Replacing the long-range repulsion in a 12-dot piece of the square lattice by a short-range lower bound

The dots, with one orbital each, lie on a square grid:

     1   2   3   4
 5   6       7   8
 9  10  11  12

The 14 nearest-neighbour bonds are 1–2–3–4, 5–6, 7–8, 9–10–11–12, 1–6, 3–7, 4–8, 5–9, 6–10 and 7–12. The Hamiltonian is H = −t Σ hᵢⱼ + U Σ nᵢ↑nᵢ↓ + Σ Vᵢⱼnᵢnⱼ, where hᵢⱼ = Σσ (c†ᵢσ cⱼσ + h.c.) hops along a bond. Here t = 1 and U = 12, so energies are in units of t. The last sum has each pair of dots once. At r spacings apart, Vᵢⱼ is 6/r rounded to 0.01.

E₀ is the lowest energy of this finite extended Hubbard model with four electrons. How much of the repulsion can a short-range model keep, while staying below it as an operator?

Bounds are rounded outwards (lower ones down, upper ones up), and the uniform repulsion W is rounded down. Errors come from the printed numbers.

Up to one-body terms the repulsion is ½Σᵢⱼ Vᵢⱼnᵢnⱼ, with Vᵢᵢ = U. Its rows for inequivalent dots are:
dot 1: 12.00, 6.00, 3.00, 2.00, 4.24, 6.00, 2.68, 1.90, 2.68, 3.00, 2.68, 2.12
dot 2: 6.00, 12.00, 6.00, 3.00, 2.68, 4.24, 4.24, 2.68, 2.12, 2.68, 3.00, 2.68
dot 3: 3.00, 6.00, 12.00, 6.00, 1.90, 2.68, 6.00, 4.24, 1.66, 2.12, 2.68, 3.00
dot 4: 2.00, 3.00, 6.00, 12.00, 1.46, 1.90, 4.24, 6.00, 1.34, 1.66, 2.12, 2.68
dot 5: 4.24, 2.68, 1.90, 1.46, 12.00, 6.00, 2.00, 1.50, 6.00, 4.24, 2.68, 1.90
dot 6: 6.00, 4.24, 2.68, 1.90, 6.00, 12.00, 3.00, 2.00, 4.24, 6.00, 4.24, 2.68

Put xᵢ = nᵢ − ρᵢ, with ρ = (0.63, 0.23, 0.14, 0.66, 0.22, 0.12, 0.12, 0.22, 0.66, 0.14, 0.23, 0.63) rounded from the symmetry-averaged density of H's numerical ground state, so that Σxᵢ = 0; all eigenvalues below are on such neutral vectors. If V − W is positive semidefinite on them, dropping ½x·(V − W)x can only lower the energy. This is Onsager's argument, and it leaves the repulsion W and a one-body potential. The simpler model's ground state, tried in the full H, also gives an upper bound. A uniform on-site W can be as large as V's least eigenvalue, 3.858, whose charge pattern is (0.01, −0.23, 0.42, −0.30, −0.26, 0.33, −0.33, 0.26, 0.30, −0.42, 0.23, −0.01). With W = 3.85, the dropped term's mean in H's numerical ground state is spread over V's eigenvectors as follows.

eigenvalue v | ⟨x²⟩ along it | ½(v − 3.85)⟨x²⟩
3.858 | 0.2372 | 0.001
3.887 | 0.2521 | 0.005
4.651 | 0.3080 | 0.123
5.072 | 0.3338 | 0.204
6.328 | 0.2139 | 0.265
6.402 | 0.2301 | 0.294
7.917 | 0.1603 | 0.326
8.658 | 0.1883 | 0.453
11.654 | 0.0660 | 0.258
14.580 | 0.0521 | 0.280
21.512 | 0.0312 | 0.276

A small semidefinite program then chooses, for each of three ranges, a W that is positive semidefinite on neutral vectors and makes that mean nearly least, and V − W ⪰ 0 is checked exactly after rounding. The table has one entry of each symmetry class where some W isn't 0.

dot or pair | V | W on-site | W up to one bond | W up to two bonds
1 | 12.00 | 5.20 | 6.89 | 8.33
2 | 12.00 | 4.38 | 7.39 | 7.97
3 | 12.00 | 1.30 | 6.91 | 8.17
4 | 12.00 | 5.34 | 7.91 | 8.55
5 | 12.00 | 4.43 | 6.38 | 8.18
6 | 12.00 | 4.06 | 4.81 | 7.72
1–2 | 6.00 | 0 | 2.06 | 2.41
1–6 | 6.00 | 0 | 0.67 | 2.18
2–3 | 6.00 | 0 | 2.08 | 2.62
3–4 | 6.00 | 0 | 1.58 | 2.50
3–7 | 6.00 | 0 | 1.44 | 2.32
4–8 | 6.00 | 0 | 1.80 | 2.48
5–6 | 6.00 | 0 | 0.86 | 2.36
1–3 | 3.00 | 0 | 0 | 0.27
1–5 | 4.24 | 0 | 0 | 1.05
1–10 | 3.00 | 0 | 0 | −0.03
2–4 | 3.00 | 0 | 0 | 0.36
2–6 | 4.24 | 0 | 0 | 0.57
2–7 | 4.24 | 0 | 0 | 0.81
3–8 | 4.24 | 0 | 0 | 0.67
4–7 | 4.24 | 0 | 0 | 0.99

Each interacting model's energy is certified by Cholesky factorization in every spin sector, in about 2.1 s. The best determinant found, which breaks spin symmetry with |n↑ − n↓| up to 0.69, gives 9.108, which is 0.145 above the last row's upper bound. Errors are measured from that bound, as shares of this correlation energy.

W | largest eigenvalue of V − W | dropped term's mean in H's state | Σ⟨nᵢ↑nᵢ↓⟩ in the simpler model | E₀ ≥ | E₀ ≤ | lower bound's error
none (Hartree) | 21.51 | 6.473 | 0.47 | −3.224 | 13.301 | 8405%
uniform on-site | 17.66 | 2.485 | 0.14 | 4.735 | 10.483 | 2916%
on-site | 17.68 | 1.921 | 0.25 | 4.659 | 11.695 | 2968%
up to one bond | 12.24 | 0.824 | 0.02 | 7.973 | 9.198 | 683%
up to two bonds | 7.29 | 0.261 | 0.01 | 8.674 | 8.996 | 199%
all of V | 0.00 | 0.000 | 0.01 | 8.962 | 8.963 | –

A lower bound loses the dropped mean plus whatever the simpler model gains by relaxing: in the row “on-site”, 1.921 + 2.383 = 4.304. Cutting V off in the fluctuations x, while keeping the one-body potential, isn't safe. Taking U alone or U and the bonds' Vᵢⱼ as W leaves least eigenvalues of −8.14 and −7.18 in V − W, and gives energies of about 13.356 and 9.245, both above E₀.